Antiferromagnetic spin-1 bosons on the dimerized chain at filling 1/2

Each site of the infinite dimerized chain (odd and even bonds alternate) holds any number of spin-1 bosons, with Cartesian components a, b, c, total number n and total spin S. A site has 1 odd bond and 1 even bond.
H = −Σ_odd K_ij − ½ Σ_even K_ij + Σ u_i, with K_ij = a_i†a_j + b_i†b_j + c_i†c_j + h.c. and u = 3n(n − 1) + 0.6(S² − 2n).
Bound e, the lowest energy per site at mean density ⟨n⟩ = 1/2.

Bounds and percentage ranges are rounded outwards (lower ends down, upper ends up). Gaps and other percentages come from the printed numbers.

Anderson's bound writes H as a sum of overlapping cluster Hamiltonians h, each at least its lowest level. A chemical potential handles the density: replacing u by v = u + 0.2n shifts e by 0.1. Each h conserves N = Σ n, so small N can be diagonalized (levels at or near the minimum are rounded down, to certified floors). For the tail of large N, h is bounded by a sum of one-site floors, since ±K_ij ≤ n_i + n_j, and S² ≥ 0 gives u ≥ −4.2n + 3n².
An odd bond has h = −K₁₂ + (2/3)(v₁ + v₂). For N = 0…3 the lowest levels are 0, −0.8667, −0.8658, 1.193. For whole n the floor is 2n² − (11/3)n ≥ 3n − 16/3 on each end, so h ≥ 3N − 32/3, which is at least 1.3333 from N = 4 on.
An even bond has 1/2 times the h of an odd bond.
So e ≥ −0.1 + 1/2 × (−0.8667) + 1/2 × (−0.4334) ≥ −0.751.

Trial states bound e from above. The best Gutzwiller product of one-site states that was found has probabilities P(0), P(1), … ≈ 0.518, 0.465, 0.017, <0.001, … with a condensate amplitude of 0.62. From its unrounded amplitudes, on-site energy 0.091 and hopping −0.569 give e ≤ −0.478. Products of clusters of 2 sites, holding all the odd bonds, give −0.543. Matrix-product states of bond dimension 2, 4 and 8 give −0.564, −0.578 and −0.581.

In the table, a cluster's bonds first have equal weights within a class, each with its share of its ends. Then each u, n and bond gets its own weight. The chemical potential is optimized for every entry. Sectors up to the listed N are certified one by one, on symmetric states, which hold the lowest level by Perron–Frobenius. A star is all the bonds at one site. Gaps from the reweighted bounds to −0.581 are relative to T = 0.623, the size of the hopping energy in the matrix-product state.
clusters | sites | N ≤ | states in the largest sector | e ≥ (equal) | e ≥ (reweighted) | gap | seconds
bonds | 2, 2 | 11 | 2184 | −0.751 | −0.751 | 27% | 0.5
stars | 3 | 7 | 6435 | −0.643 | −0.642 | 9.8% | 0.5
4 consecutive sites | 4, 4 | 8 | 37854 | −0.648 | −0.638 | 9.1% | 6

Once averaged over the lattice's symmetries, a state has the same ⟨n⟩, ⟨u⟩ and ⟨K⟩ throughout each class, and reweighting exploits that. The optimum of the equally weighted 4 consecutive sites has these uncertified averages:
part | averages | its best share of the class's u or K
α: 2 sites of degree 1 | ⟨n⟩ = 0.51, ⟨u⟩ = 0.018 | 0.11
β: 2 sites of degree 2 | ⟨n⟩ = 0.49, ⟨u⟩ = 0.038 | 0.42
2 odd bonds α–β | ⟨K⟩ = 0.98 | 0.53
1 even bond β–β | ⟨K⟩ = 0.67 | 0.53
γ: 2 sites of degree 1 | ⟨n⟩ = 0.49, ⟨u⟩ = 0.043 | 0.07
δ: 2 sites of degree 2 | ⟨n⟩ = 0.51, ⟨u⟩ = 0.067 | 0.40
2 even bonds γ–δ | ⟨K⟩ = 0.92 | 0.47
1 odd bond δ–δ | ⟨K⟩ = 0.93 | 0.47
After reweighting, ⟨u⟩ = 0.051 on sites, ⟨K⟩ = 0.96 on odd bonds and ⟨K⟩ = 0.84 on even bonds. Leaving the weights of n, of u or of the bonds unoptimized gives −0.639, −0.641 or −0.644. With all weights free, also making equivalent sites agree on every P(n) up to n = 4 adds nothing visible. Thus −0.638 ≤ e ≤ −0.581, and the Gutzwiller bound is too high by 16% to 26% of T.

With the hopping scaled by s, using reweighted stars:
s | e ≥ | Gutzwiller e ≤
1/4 | −0.147 | −0.100
1/2 | −0.304 | −0.214
3/4 | −0.470 | −0.341
5/4 | −0.817 | −0.625
3/2 | −0.995 | −0.778
2 | −1.356 | −1.099
As e is concave in s, the true hopping energy at s = 1 is at least (−1.356 + 0.581)/1 = −0.775 and at most (−0.581 + 0.147)/0.75 < −0.578.